Free energy of a spin-1/2 Heisenberg cluster on an open chain of 11

Quantum spins a, b, c, d, e, f, g, h, i, j, k of size 1/2 have H = ΣJ S·S′ = a·b + c·d + e·f + g·h + i·j + 2 (b·c + d·e + f·g + h·i + j·k). With ħ and Boltzmann's constant 1, bound F = −T ln Z at T = 1.

Bounds are rounded outwards (lower ones down, upper ones up), and the gaps between them come from the printed numbers.

There are 2¹¹ = 2048 states. With X = S(S + 1) = 3/4, the means mₙ of Hⁿ over them are m₁ = 0, m₂ = ΣJ²XX′/3 = (5×(3/4)² + 5×4×(3/4)²)/3 = 75/16 and, with no triangles, m₃ = −ΣJ³XX′/6 = −(5×(3/4)² + 5×8×(3/4)²)/6 = −135/32. Exact integer traces give the next ones as 15501/256, −42435/256, 5488887/4096, −51452037/8192.

Adding angular momenta, a·b ≥ −3/4, 2 b·c ≥ −3/2, c·d ≥ −3/4, 2 d·e ≥ −3/2, e·f ≥ −3/4, 2 f·g ≥ −3/2, g·h ≥ −3/4, 2 h·i ≥ −3/2, i·j ≥ −3/4 and 2 j·k ≥ −3/2, so H ≥ −45/4. Parallel spins give the ceiling 15/4.

Z/2048 is the mean over the spectrum of φ(x) = exp(−x), whose derivatives alternate in sign. A Gauss, Radau or Lobatto rule replaces the spectrum by a few weighted nodes with the same first K moments. It fixes none, one or both of those two ends as nodes, and the others are the roots of an orthogonal polynomial. By Hermite's remainder it overestimates Z if it has a node at −45/4, and otherwise underestimates it.
K = 2: Radau gives (1/28) φ(−45/4) + (27/28) φ(5/12) ≈ 2746 + 1, so F ≥ −15.543.
   Radau gives (3/4) φ(−5/4) + (1/4) φ(15/4) ≈ 2.618 + 0.006, so F ≤ −8.589.
K = 3: Lobatto gives (17/1668) φ(−45/4) + 0.7863 φ(−33/40) + (149/732) φ(15/4) ≈ 783.5 + 1.8 + 0.005, so F ≥ −14.291.
   Gauss, from the roots of 80x² + 72x − 375, gives 0.39825 φ((−9 − 2√489)/20) + 0.6017 φ((−9 + 2√489)/20) ≈ 5.701 + 0.103, so F ≤ −9.383.
K = 4: Radau, from the roots of 11920x² + 1824x − 52165, gives 0.0025837 φ(−45/4) + 0.4735 φ(−2.170) + 0.5239 φ(2.017) ≈ 198.63 + 4.15 + 0.07, so F ≥ −12.938.
   Radau, from the roots of 1360x² + 4192x − 2665, gives 0.21874 φ(−3.6232) + 0.6660 φ(0.5408) + (371/3218) φ(15/4) ≈ 8.193 + 0.388 + 0.003, so F ≤ −9.774.
K = 5: Lobatto, from the roots of 2446000x² + 5581680x − 6408229, gives 0.0008654 φ(−45/4) + 0.28213 φ(−3.1213) + 0.6179 φ(0.8394) + 0.09913 φ(15/4) ≈ 66.53 + 6.40 + 0.27 + 0.002, so F ≥ −11.918.
   Gauss, from the roots of x³ + 2.63046x² − 10.5501x − 8.11152, gives 0.1048 φ(−4.555) + 0.5644 φ(−0.6828) + 0.3308 φ(2.608) ≈ 9.97 + 1.12 + 0.02, so F ≤ −10.032.
K = 6: Radau, from the roots of x³ + 1.649x² − 10.70x − 3.817, gives 0.00027804 φ(−45/4) + 0.1466 φ(−4.055) + 0.5653 φ(−0.3424) + 0.2878 φ(2.749) ≈ 21.38 + 8.46 + 0.80 + 0.02, so F ≥ −11.048.
   Radau, from the roots of x³ + 5.24078x² − 2.50416x − 13.2266, gives 0.0550490 φ(−5.23665) + 0.427840 φ(−1.59133) + 0.448520 φ(1.58721) + 0.0685908 φ(15/4) ≈ 10.35 + 2.10 + 0.09 + 0.002, so F ≤ −10.153.

Twenty traces took 4 s. Gaps are relative to −T ln 2048 − F, which is 2.64 at the last row's midpoint, and some odd K are skipped.
K | F ≥ | F ≤ | gap
6 | −11.048 | −10.153 | 34%
7 | −10.595 | −10.223 | 14%
8 | −10.363 | −10.248 | 4.4%
9 | −10.296 | −10.259 | 1.4%
10 | −10.2727 | −10.2633 | 0.36%
12 | −10.26516 | −10.26462 | 0.020%
14 | −10.264720 | −10.264703 | 0.00064%
15 | −10.2647076 | −10.2647050 | 9.8×10⁻⁵%
For the lower bound at K = 6, the floor −7.84 from a certified diagonalization gives −10.407.

Lieb's coherent-state bounds put Z/2048 between those of classical spins of lengths S and S + 1. On this tree they are products of sinh(u)/u over bonds, where u is |J|/T times the two lengths. The shorter spins have u = 1/4 (×5), 1/2 (×5) and the longer ones 9/4 (×5), 9/2 (×5), so −22.82 ≤ F ≤ −7.88.

The susceptibility has χT = tr M²e^(−H/T)/Z, with M = ΣSᶻ. The same rules bound that trace, on the spectrum weighted by M², and it is divided by the opposite bound on Z. The mean of M² over all states is ΣX/3 = 11/4, that of M²H is (2/9)ΣJXX′ = 15/8, and higher powers of H give 797/64, 405/32, 131319/1024, 83385/2048. With K = 12:
T | F ≥ | F ≤ | χT ≥ | χT ≤
4 | −31.124 | −31.123 | 2.273 | 2.274
2 | −16.554 | −16.553 | 1.812 | 1.813
1 | −10.266 | −10.264 | 1.076 | 1.079
1/2 | −8.58 | −8.34 | 0.26 | 0.84
1/4 | −9.72 | −7.91 | 8×10⁻⁵ | no useful bound